Mean-field theory and entanglement in the transverse-field Ising model on a square pyramid

Each site has a spin ½ with Pauli matrices X, Y, Z, and a string is a product of these. Is the lowest energy of a product of single-site states also a lower bound on the lowest eigenvalue E₀?
  H = −Z₁Z₂ − Z₁Z₄ − Z₁Z₅ + Z₂Z₃ − Z₂Z₅ + Z₃Z₄ − Z₃Z₅ − Z₄Z₅ − 2X₁ − 5X₂ − 3X₃ − 5X₄ − 2X₅

Bounds are rounded outwards (lower ones down, upper ones up). Percentages come from the rounded numbers as printed.

Such a product, with Bloch vectors (xᵢ, yᵢ, zᵢ), has the energy E = −z₁z₂ − z₁z₄ − z₁z₅ + z₂z₃ − z₂z₅ + z₃z₄ − z₃z₅ − z₄z₅ − 2x₁ − 5x₂ − 3x₃ − 5x₄ − 2x₅. Each vector has length at most 1, so with one Lagrange multiplier for each site,
  L = 2(x₁² + z₁²) + 5(x₂² + z₂²) + 3(x₃² + z₃²) + 5(x₄² + z₄²) + 2(x₅² + z₅²) ≤ 17,
and completing the squares gives
  2E + L + 17 = 2(x₁ − 1)² + 5(x₂ − 1)² + 3(x₃ − 1)² + 5(x₄ − 1)² + 2(x₅ − 1)² + (1/2)(2z₁ − z₂ − z₄ − z₅)² + (1/3)(z₂ + 3z₃ + z₄ − z₅)² + (7/6)(−z₂ − z₄ + z₅)² + (1/3)(3z₂ − 2z₄)² + (5/3)z₄².
So every product of single-site states, and every mixture of them, has E ≥ −(17 + 17)/2 = −17.

Now allow entanglement, and take these blocks side by side (unnormalized, with Z = 1 on ↑):
  3|↑↑↑⟩ + 2|↑↑↓⟩ + 2|↑↓↑⟩ + 2|↑↓↓⟩ + 2|↓↑↑⟩ + 2|↓↑↓⟩ + 2|↓↓↑⟩ + 3|↓↓↓⟩ on sites 1, 2 and 5, with ⟨X₁⟩ = ⟨X₂⟩ = ⟨X₅⟩ = 20/21, ⟨Z₁⟩ = ⟨Z₂⟩ = ⟨Z₅⟩ = 0, ⟨Z₁Z₂⟩ = ⟨Z₁Z₅⟩ = ⟨Z₂Z₅⟩ = 5/21
  |↑↑⟩ + |↑↓⟩ + |↓↑⟩ + |↓↓⟩ on sites 3 and 4, with ⟨X₃⟩ = ⟨X₄⟩ = 1, ⟨Z₃⟩ = ⟨Z₄⟩ = ⟨Z₃Z₄⟩ = 0
A term's mean is the product of its parts' means in the blocks. This gives ⟨H⟩ = −5/21 − 5/21 − 5/21 − 2·(20/21) − 5·(20/21) − 3 − 5 − 2·(20/21) = −121/7 ≤ −17.2857. That is 1.7% deeper than the bound on products. So mean-field theory gives no lower bound, and every ground state is entangled.

On any set of mutually anticommuting strings P, Σ⟨P⟩² ≤ 1, because the operator Σ⟨P⟩P has the mean Σ⟨P⟩² and squares to that same number. These inequalities can be added with weights. The weighted sets
  2 × {Z₁Z₂, X₁}
  1 × {Z₁Z₂, X₂}
  3 × {Z₂Z₃, X₂}
  3 × {Z₁Z₄, X₄}
  2 × {Z₃Z₄, X₃}
  1 × {Z₃Z₄, X₄}
  1 × {Z₁Z₅, X₁}
  2 × {Z₁Z₅, X₅}
  3 × {Z₂Z₅, X₂}
  2 × {Z₃Z₅, X₃}
  1 × {Z₃Z₅, X₅}
  3 × {Z₄Z₅, X₄}
add up to 3⟨Z₁Z₂⟩² + 3⟨Z₁Z₄⟩² + 3⟨Z₁Z₅⟩² + 3⟨Z₂Z₃⟩² + 3⟨Z₂Z₅⟩² + 3⟨Z₃Z₄⟩² + 3⟨Z₃Z₅⟩² + 3⟨Z₄Z₅⟩² + 3⟨X₁⟩² + 7⟨X₂⟩² + 4⟨X₃⟩² + 7⟨X₄⟩² + 3⟨X₅⟩² ≤ 24. By Cauchy–Schwarz, with each squared coupling divided by its coefficient in that sum,
  ⟨H⟩² ≤ 24·(1/3 + 1/3 + 1/3 + 1/3 + 1/3 + 1/3 + 1/3 + 1/3 + 4/3 + 25/7 + 9/4 + 25/7 + 4/3) = 2474/7,
so all states have ⟨H⟩ ≥ −18.7997.

Hence −18.7997 ≤ E₀ ≤ −17.2857, a gap of 8.8% of the trial energy's depth below the spectrum's mean (at 0). Numerically (uncertified) E₀ ≈ −17.6628, so the lower bound has 75% of the slack.